Sums of squares for a spin-½ chain with XX, YY and ZZ terms

Each site n ∈ ℤ has a spin ½, with Pauli matrices Xₙ, Yₙ, Zₙ, and

H = Σₙ [−XₙXₙ₊₁ − 0.5 YₙYₙ₊₁ + 0.5 ZₙZₙ₊₁].

Bound the ground-state energy per site, e, by writing H as a constant plus squares.

Bounds are rounded outwards (lower ones down, upper ones up), but values after ≈ are rounded to the nearest. Gaps come from the printed numbers, unless stated otherwise.

Term by term, e ≥ −2. Anticommuting terms do better: (−X₁X₂ − 0.5Y₂Y₃)² = 1.25, which leaves 0.5Z₁Z₂, so e ≥ −0.5 − √1.25 ≥ −1.619.

A square A†A has a nonnegative mean, and a Pauli string's lies in [−1, 1]. Write ≃ for equality once summed over translates.
A = 9 − 7X₁X₂ − 3Y₂Y₃ + 3Z₂Z₃ has A†A = 148 − 126X₁X₂ + 18X₂X₃ − 54Y₂Y₃ + 54Z₂Z₃ ≃ 148 − 108X₁X₂ − 54Y₁Y₂ + 54Z₁Z₂.
The summand of H is then ≃ (1/108) A†A − 37/27, so e ≥ −37/27 ≈ −1.3704.

Matrix-product states of bond dimension χ give e ≤ −1.223 (χ = 2), −1.233 (χ = 4) and −1.234 (χ = 8 to 32). The best product state found has −1.000, which puts the correlation energy at about 0.234. Gaps to −1.234 below are fractions of that.

A semidefinite program finds the best squares built from all strings, of limited length, in a window of sites, with leftover terms of H bounded by their size:

most factors | most sites spanned | window | strings | e ≥ | gap | time
1 | 1 | 4 | 13 | −2 | 327% | 0.02 s
1 | 1 | 12 | 37 | −2 | 327% | 0.02 s
2 | 2 | 4 | 40 | −1.367 | 57% | 0.02 s
2 | 2 | 10 | 112 | −1.282 | 21% | 0.06 s
2 | 3 | 6 | 100 | −1.291 | 24% | 0.06 s
3 | 3 | 4 | 112 | −1.367 | 57% | 0.04 s
3 | 3 | 6 | 208 | −1.286 | 22% | 0.2 s
2 | 3 | 10 | 184 | −1.270 | 15% | 0.3 s
3 | 3 | 8 | 304 | −1.261 | 12% | 0.9 s
3 | 3 | 12 | 496 | −1.249 | 6.4% | 6 s
3 | 4 | 6 | 397 | −1.286 | 22% | 0.7 s
4 | 4 | 6 | 640 | −1.286 | 22% | 3 s

So −1.249 ≤ e ≤ −1.234. The lower bound comes from the row (3, 3, 12), by a separate certificate that is not printed. The row (2, 3, 10) falls from −1.270 to −1.275 when the squares may not use Yₙ anywhere, −1.275 without Zₙ, −1.274 without ZₙXₙ₊₁, −1.274 without XₙYₙ₊₁, −1.274 without XₙZₙ₊₁, −1.274 without YₙXₙ₊₁ and −1.271 without Xₙ. Dropping XₙXₙ₊₁ alone widens its unrounded gap by under 2%. Other strings, which it uses no more than these, were not tested.

uncertified mean | best row's optimum | trial state
XₙXₙ₊₁ | 0.784 | 0.796
YₙYₙ₊₁ | 0.464 | 0.438
ZₙZₙ₊₁ | −0.464 | −0.438